Two unequal rooms joined by one door

The hard box 0 < x < 14, 0 < y < 11 has a thin hard wall at x = 8, open for 1 < y < 8. Bound the lowest levels of the continuum −∇².

Bounds, including those on the lowest level's shift, are rounded outwards (lower ones down, upper ones up). Gaps, percentages and the shift come from the printed numbers.

Without the wall, the first levels are 317π²/23716 = 0.1319 and 170π²/5929 = 0.2830. With the door shut, the first is 185π²/7744 = 0.23578. At energy E, the mode sin qy with q = mπ/11 has κ = √(q² − E), and with unit value at the wall and zero at both ends, its slope drops there by D = κ(coth 8κ + coth 6κ).

Weinstein's method lowers the levels by relaxing ψ = 0 on the wall to the single condition ∫gψ dy = 0. Take g = 1 on (0, 0.75), 7 on (0.75, 1), 12 on (8, 8.25) and 1 on (8.25, 11), so that G = ∫g sin qy dy = [1 + 6 cos(3q/4) − 7 cos(q) + 12 cos(8q) − 11 cos(33q/4) − cos(11q)]/q. At E = 0.158:

m | κ | D | G | G²/D ≤
1 | 0.276465i | −0.2306 | 3.733 | −60.43
2 | 0.4102 | 0.8276 | −3.7443 | 16.95
3 | 0.7590 | 1.518 | 5.294 | 18.47
4 | 1.071 | 2.142 | 0.444 | 0.10
5 | 1.3716 | 2.743 | 0.761 | 0.22
6 | 1.667 | 3.334 | 4.477 | 6.02
7 | 1.9593 | 3.919 | 0.800 | 0.17
8 | 2.250 | 4.500 | 1.2365 | 0.34
9 | 2.5395 | 5.079 | 4.615 | 4.20
10 | 2.828 | 5.656 | −1.536 | 0.42

The later terms add at most 11.51, for a total of at most −2.03. A negative total means that the constraint removes the one level below E, so λ₁ ≥ 0.158. From above, let ψ solve −∇²ψ = Eψ in each room. Across the door it is piecewise linear, with 0 at the ends and 2 at 1.5, 6 at 4.5 and 3 at 7.5. Its transform is F = [−4 sin(q) + 8/3 sin(3q/2) + 7/3 sin(9q/2) + 5 sin(15q/2) − 6 sin(8q)]/q². At E = 0.164:

m | κ | D | F | F²D ≤
1 | 0.28711i | −0.2989 | 23.189 | −160.7
2 | 0.40282 | 0.8134 | 7.678 | 48.0
3 | 0.7551 | 1.510 | −6.163 | 57.4
4 | 1.068 | 2.136 | −0.792 | 1.4
5 | 1.3694 | 2.739 | −0.355 | 0.4
6 | 1.665 | 3.330 | −1.4498 | 7.0
7 | 1.9577 | 3.915 | 0.669 | 1.8
8 | 2.2486 | 4.497 | −1.387 | 8.7
9 | 2.5383 | 5.077 | −1.473 | 11.1
10 | 2.827 | 5.654 | 0.532 | 1.7

The later terms add at most 20.4, for a total of at most −2.8. This has the sign of ∫|∇ψ|² − Eψ², so λ₁ ≤ 0.164. With several functions of each kind the sums become matrices, whose negative eigenvalues count the levels. The first row below starts afresh, with a constant g on each piece of wall and a single hat function in each door, and later rows subdivide these, most finely near the wall's tips.

functions g, ψ | λ₁ | λ₂ | λ₃ | λ₄ | λ₁'s gap/shift | time
2, 1 | 0.152 to 0.174 | 0.2866 to 0.2923 | 0.432 to 0.473 | 0.5339 to 0.5427 | 29% | 0.1 s
7, 5 | 0.1598 to 0.1630 | 0.2882 to 0.2892 | 0.4419 to 0.4519 | 0.5350 to 0.5375 | 4.3% | 0.2 s
14, 11 | 0.16040 to 0.16100 | 0.2883 to 0.2886 | 0.4427 to 0.4441 | 0.5352 to 0.5357 | 0.80% | 0.2 s
29, 23 | 0.160578 to 0.160641 | 0.2884 to 0.2885 | 0.4429 to 0.4432 | 0.5353 to 0.5354 | 0.084% | 0.4 s

The shift of λ₁ from the shut room is 0.07513 to 0.07521, and the table divides by the first. That is 72% of what removing the wall would give, with 64% of it open.